Contact forces on a line: energy bounds for AAB, ABB and AABB with masses 1 : 2

Particles on a continuous line, at zero total momentum, have H = Σpᵢ²/2mᵢ − Σgᵢⱼ δ(xᵢ − xⱼ), with ħ = 1, masses m_A = 1 and m_B = 2, and couplings g_AA = 0, g_AB = 4 and g_BB = 1. Like particles are bosons. Bound the bottom E of the spectrum of AAB, ABB and AABB, and test its stability.

Bounds given as decimals are rounded outwards (lower ones down, upper ones up), and decimal values of ε down. Percentages come from the printed numbers.

Pairs. If the kinetic energy is shared out as Σaᵢⱼpᵢⱼ², with pᵢⱼ conjugate to xᵢ − xⱼ, each attractive pair contributes at least −g²/4a. With μ the reduced mass, the naive a = 1/[2μ(N − 1)], for N particles, drops the pairs' overall motion, and Hall and Post's a = (mᵢ + mⱼ)/(2μΣm) does not. Their optimized version also mixes spectators' momenta into each pᵢⱼ (particles are numbered alphabetically). Percentages are gaps to the best upper bound, relative to its size.
For AAB, the attractive pairs AB get a = 3/8 and E ≥ 2 × (−32/3) = −64/3 (97%), or a = 9/16 and E ≥ 2 × (−64/9) = −128/9 (31%). With p₁₃ = (p₁ − p₃)/2 − (21/64)p₂, the shares can be a = 0.7281, rounded down, and E ≥ −10.99 (1.6%).
For ABB, the attractive pairs AB and BB get a = (3/8, 1/4) and E ≥ 2 × (−32/3) − 1 = −67/3 (62%), or a = (9/20, 2/5) and E ≥ 2 × (−80/9) − 5/8 = −1325/72 (33%). With p₁₂ = (p₁ − p₂)/2 + (1/24)p₃ and p₂₃ = (p₂ − p₃)/2, the shares can be a = (0.5877, 0.1551), rounded down, and E ≥ −15.23 (10%).
For AABB, the attractive pairs AB and BB get a = (1/4, 1/6) and E ≥ 4 × (−16) − 3/2 = −131/2 (122%), or a = (3/8, 1/3) and E ≥ 4 × (−32/3) − 3/4 = −521/12 (47%). With p₁₃ = (p₁ − p₃)/2 − (9/44)p₂ − (3/44)p₄ and p₃₄ = (p₃ − p₄)/2, the shares can be a = (0.5027, 0.1250), rounded down, and E ≥ −33.83 (15%).

Orderings. Cut space into the orderings of the particles, and split each contact's g into shares y and y′ for the two orderings that meet there. In one ordering, give the particles numbers u that step up by y from left to right. Completing the squares |∂ᵢΨ + 2mᵢuᵢΨ|², with Σmu shifted to 0, absorbs those shares and leaves the energy ε = −2[Σmu² − (Σmu)²/Σm], so E ≥ min ε. One choice is y = g/2. Another is Barta's, 2mᵢuᵢ = −∂ᵢ ln ψ for ψ = exp(−Σκᵢⱼ|xᵢ − xⱼ|) with κ = μg, and then ε is ψ's local energy. Mirror images are counted together.
For AAB, κ = 0 (AA) and 8/3 (AB).
ordering | ε for y = g/2 | 2mu from ψ | its ε
AAB | −8 | −8/3, −8/3, 16/3 | −128/9
ABA | −16 | −8/3, 0, 8/3 | −64/9
Halving is limited by ABA, where u = (0, 2, 4) and E ≥ −2[24 − 8²/4] = −16 (48%). Barta's choice is limited by AAB, and gives E ≥ −128/9 (31%).
For ABB, κ = 8/3 (AB) and 1 (BB).
ordering | ε for y = g/2 | 2mu from ψ | its ε
ABB | −43/5 | −16/3, 5/3, 11/3 | −329/18
BAB | −32 | −11/3, 0, 11/3 | −121/18
Halving is limited by BAB, where u = (0, 2, 4) and E ≥ −2[36 − 10²/5] = −32 (132%). Barta's choice is limited by ABB, and gives E ≥ −329/18 (32%).
For AABB, κ = 0 (AA), 8/3 (AB) and 1 (BB).
ordering | ε for y = g/2 | 2mu from ψ | its ε
AABB | −14 | −16/3, −16/3, 13/3, 19/3 | −259/6
ABAB | −176/3 | −16/3, −1, 0, 19/3 | −49/2
ABBA | −83/4 | −16/3, −1, 1, 16/3 | −521/18
BAAB | −32 | −19/3, 0, 0, 19/3 | −361/18
Halving is limited by ABAB, where u = (0, 2, 4, 6) and E ≥ −2[96 − 20²/6] = −176/3 (99%). Barta's choice is limited by AABB, and gives E ≥ −259/6 (46%).

Best shares. Maximizing min ε, with y + y′ ≥ g at each contact, is a convex problem, whose solution is rounded here. The last column compares its multipliers with the orderings' probabilities in the best one-term trial state, each rounded so that they add up to 1. For AAB:
ordering | y | ε | probability
AAB | 0, 2.34 | −10.96 | 0.586 / 0.532
ABA | 1.66, 1.66 | −11.03 | 0.414 / 0.468
So E ≥ −11.03, and with six decimals in y, E ≥ −10.99 (1.6%, 0.05 s).
For ABB:
ordering | y | ε | probability
ABB | 2.67, 0.5 | −14.15 | 0.695 / 0.632
BAB | 1.33, 1.33 | −14.16 | 0.305 / 0.368
So E ≥ −14.16, and with six decimals in y, E ≥ −14.15 (2.5%, <0.01 s).
For AABB:
ordering | y | ε | probability
AABB | 0, 3.07, 0.5 | −29.90 | 0.307 / 0.258
ABAB | 2.07, 0.93, 1.54 | −29.89 | 0.342 / 0.365
ABBA | 2.46, 0.5, 2.46 | −29.88 | 0.232 / 0.235
BAAB | 1.93, 0, 1.93 | −29.80 | 0.119 / 0.142
So E ≥ −29.90, and with six decimals in y, E ≥ −29.88 (1.2%, 0.02 s).

Upper bounds. The state exp(−Σ c × gap between neighbours) is continuous if each rate c depends only on the two groups that the gap separates, and an ordering then has weight Π1/c, as does its mirror image.
For AAB, ψ has c = 8/3 (A|AB) and 16/3 (B|AA), and the weighted mean of its ε gives E ≤ −32/3. Rates (2.9, 5.1) give −10.78, and a sum of six such terms gives −10.82 (0.1 s).
For ABB, ψ has c = 16/3 (A|BB) and 11/3 (B|AB), and the weighted mean of its ε gives E ≤ −13.41. Rates (4.9, 4.2) give −13.71, and a sum of six such terms gives −13.80 (0.1 s).
For AABB, ψ has c = 16/3 (A|ABB), 19/3 (B|AAB), 32/3 (AA|BB) and 19/3 (AB|AB), and the weighted mean of its ε gives E ≤ −29.04. Rates (5.2, 6.7, 9.9, 7) give −29.39, and a sum of six such terms gives −29.54 (1.6 s).

Result. The same method bounds the fragments, whose energies are the break-up thresholds. For AAB, −10.99 ≤ E ≤ −10.82. The thresholds obey E(AB) ≥ −16/3 and E(AA) ≥ 0, so AAB is stable by at least 5.4. For ABB, −14.15 ≤ E ≤ −13.80. The thresholds obey E(AB) ≥ −16/3 and E(BB) ≥ −1/2, so ABB is stable by at least 8.4. For AABB, −29.88 ≤ E ≤ −29.54. The thresholds obey E(ABB) ≥ −14.15, E(AAB) ≥ −10.99, E(AB) + E(AB) ≥ −10.67 and E(BB) + E(AA) ≥ −0.50, so AABB is stable by at least 15.